Electrons at fillings 1/9, 2/7 and 3/7 of the n = 3 Landau level, near a stronger dielectric

Spin-polarized electrons on the infinite plane are confined to the n = 3 Landau level, with ν particles per flux quantum. Lengths are in magnetic lengths ℓ, and energies in e²/ℓ. A half-space with 9 times the host's permittivity begins at distance 3, which gives each unit charge an image −0.8. The pair potential is v(r) = 1/r − 0.8/√(r² + 36), with transform v̂(k) = 2π(1 − 0.8 exp(−6k))/k. The level's form factor is F = 1 − (3/2)x + (3/8)x² − (1/48)x³, with x = k². We bound ε, the least interaction energy per particle less the uniform mean field, in this projected model.

Bounds are rounded outwards: lower ones and their terms down, and upper ones (the trial states' energies) up. Gaps and percentages come from the printed numbers.

The guiding centres Rⱼ have a structure factor s = ⟨|Σⱼ exp(ik·Rⱼ)|²⟩/N ≥ 0, averaged over angles and without the mean density's peak. Write x = k² and [f] = ∫s f exp(−x/2) dx. A particle has on average aₘ = 2ν − 2(−1)ᵐ + [Lₘ] ≥ 0 partners of relative angular momentum m, with Laguerre's Lₘ(x). The statistics make aₘ = 0 for even m. With U = (1 − (3/2)x + (3/8)x² − (1/48)x³)² v̂/(4π), ε = ε₀ + [U]/2, where ε₀ = −½∫U exp(−x/2) dx = −0.302393, rounded down. Since s ≥ 0, any W ≤ U has [W] ≤ [U]. A certificate is a W whose moment the constraints bound from below. Interval arithmetic proves each inequality for all x > 0.

Those are the pair constraints. For three-fermion operators O, ⟨O†O + OO†⟩ ≥ 0 gives matrix conditions on the same unknowns. T2 is for a pair with odd m and a hole with angular momentum j about it, up to some m + j. Its diagonal is aₘ/4 + [ψ] ≥ 1, where ψ = 2(i!/(i + l)!) xˡ Lᵢ⁽ˡ⁾(x)² exp(−x/2), i = min(m, j) and l = |m − j|. T1 is for three particles, up to some total angular momentum, and starts with 3a₁ + a₃ ≥ 16 − 16/(3ν).

ν = 1/9.
W = 0.0724L₀ + 0.0292L₂ + 0.0089L₃ + 0.0347L₄ + 0.0203L₅ + 0.0506L₆ + 0.0119L₇ = 0.228 − 0.7123x + 1.476x²/2 − 1.7792x³/6 + 1.3117x⁴/24 − 0.5738x⁵/120 + 0.1339x⁶/720 − 0.0119x⁷/5040 ≤ U

x | 0.5 | 0.9 | 2 | 3.8 | 7 | 9.4 | 15
U | 0.0813 | 0.0020 | 0.1571 | 0.0470 | 0.5651 | 1.216 | 7.141
W | 0.0226 | 0.0017 | 0.1162 | 0.0469 | 0.4871 | 1.215 | 5.504

So [W] = 0.2916 − 0.456ν + 0.0089a₃ + 0.0203a₅ + 0.0119a₇, and ε ≥ −0.30240 + 0.12046 = −0.18194.

ν = 2/7. Use T2 for m = 3 and j = 0, with ψ = (1/3)x³ exp(−x/2). The optimum with pair constraints alone violates it, with a₃/4 + [ψ] = 0.958.
W = 0.0516L₀ + 0.0276L₂ + 0.0012L₃ + 0.0256L₄ + 0.0103L₅ + 0.0438L₆ + 0.0076L₇ + 0.0048ψ = 0.1677 − 0.5287x + 1.1044x²/2 − 1.3486x³/6 + 1.0001x⁴/24 − 0.4327x⁵/120 + 0.097x⁶/720 − 0.0076x⁷/5040 + 0.0048ψ ≤ U

x | 0.5 | 0.9 | 2 | 4.6 | 7 | 10.5 | 15
U | 0.0813 | 0.0020 | 0.1571 | 0.00001 | 0.5651 | 0.9464 | 7.141
W | 0.0160 | 0.0013 | 0.0855 | −0.0001 | 0.5027 | 0.9388 | 6.229

So [W] = 0.2638 − 0.3354ν + 0.0103a₅ + 0.0076a₇ + 0.0048(a₃/4 + [ψ] − 1), and ε ≥ −0.30240 + 0.08398 = −0.21842.

ν = 3/7. Use T2 for m = 5 and j = 4, with ψ = (2/5)x(5 − 10x + 5x² − (5/6)x³ + (1/24)x⁴)² exp(−x/2). The optimum with pair constraints alone violates it, with a₅/4 + [ψ] = 0.574.
W = 0.0449L₀ + 0.0276L₂ + 0.0214L₄ + 0.007275L₅ + 0.0404L₆ + 0.0049L₇ + 0.0075ψ = 0.146475 − 0.453875x + 0.93765x²/2 − 1.13785x³/6 + 0.835275x⁴/24 − 0.352575x⁵/120 + 0.0747x⁶/720 − 0.0049x⁷/5040 + 0.0075ψ ≤ U

x | 0.5 | 0.8 | 2 | 4.6 | 7 | 10.2 | 15
U | 0.0813 | 0.0005 | 0.1571 | 0.00001 | 0.5651 | 1.064 | 7.141
W | 0.0167 | −0.0003 | 0.0684 | −0.0003 | 0.5026 | 1.062 | 7.125

So [W] = 0.25175 − 0.29295ν + 0.0054a₅ + 0.0049a₇ + 0.0075(a₅/4 + [ψ] − 1), and ε ≥ −0.30240 + 0.06310 = −0.23930.

Upper bounds come from Hartree–Fock states. Uniform occupation gives νε₀, and each density wave adds its direct energy less its exchange. One crystal with nearly the same aₘ as another is left out.

State | ν = 1/9 | ν = 2/7 | ν = 3/7
uniform occupation | −0.0335 | −0.0863 | −0.1295
stripes | −0.1258 (period 7.3) | −0.1821 (period 7) | −0.2119 (period 7.2)
triangular Wigner crystal | −0.1529 | −0.1568 | −0.1931
triangular crystal of 2-particle bubbles | −0.1138 | −0.1850 | −0.1912
triangular crystal of 3-particle bubbles | – | −0.1913 | −0.2077
triangular crystal of 4-particle bubbles | – | −0.1730 | −0.2125
triangular crystal of 5-particle bubbles | – | −0.1428 | −0.2073

Optimized lower bounds follow, first from the pair constraints up to a given m, and last with one group of them left out.

Constraints | ν = 1/9 | ν = 2/7 | ν = 3/7 | Time
s ≥ 0 alone | −0.3024 | −0.3024 | −0.3024 | –
m ≤ 1 | −0.3024 | −0.3024 | −0.3024 | 0.05 s
m ≤ 3 | −0.3024 | −0.3024 | −0.3024 | 0.05 s
m ≤ 5 | −0.3024 | −0.3024 | −0.3024 | 0.05 s
m ≤ 7 | −0.1819 | −0.2185 | −0.2404 | 0.1 s
m ≤ 11 | −0.1633 | −0.2144 | −0.2400 | 0.09 s
m ≤ 15 | −0.1618 | −0.2143 | −0.2400 | 0.1 s
m ≤ 19 | −0.1617 | −0.2143 | −0.2400 | 0.1 s
pairs and T1 to 15 | −0.1617 | −0.2143 | −0.2315 | 0.2 s
pairs and T2 to 4 | −0.1617 | −0.2141 | −0.2400 | 0.1 s
pairs and T2 to 10 | −0.1617 | −0.2097 | −0.2305 | 0.3 s
pairs and T1 to 15 and T2 to 16 | −0.1617 | −0.2089 | −0.2283 | 1.2 s
m ≤ 19 without the statistics' zeros | −0.1618 | −0.2143 | −0.2400 | –
m ≤ 19 without aₘ ≥ 0 | −0.2095 | −0.2277 | −0.2427 | –

With gaps relative to the best trial state's gain over uniform occupation:
At ν = 1/9, −0.1617 ≤ ε ≤ −0.1529 (7.4%); T1 and T2 add nothing visible to the pair constraints.
At ν = 2/7, −0.2089 ≤ ε ≤ −0.1913 (17%); T1 and T2 close 23% of the gap that pairs leave.
At ν = 3/7, −0.2283 ≤ ε ≤ −0.2125 (19%); T1 and T2 close 43% of the gap that pairs leave.

The first amplitudes at the relaxations' optima are uncertified, and 0 means under 0.0005.

m | 1 | 3 | 5 | 7
pseudopotential Vₘ | 0.215 | 0.184 | 0.165 | 0.132
ν = 1/9: aₘ with pair constraints | 0 | 0 | 0 | 0
with T1 and T2 | 0 | 0 | 0 | 0
in the best trial state | 0 | 0.0007 | 0.01 | 0.06
ν = 2/7: aₘ with pair constraints | 1.57 | 0 | 0 | 0
with T1 and T2 | 1.40 | 0.21 | 0 | 0
in the best trial state | 1.50 | 0.52 | 0.16 | 0.48
ν = 3/7: aₘ with pair constraints | 2.00 | 1.31 | 0 | 0
with T1 and T2 | 1.85 | 1.13 | 0.77 | 0.47
in the best trial state | 1.84 | 1.15 | 1.10 | 1.25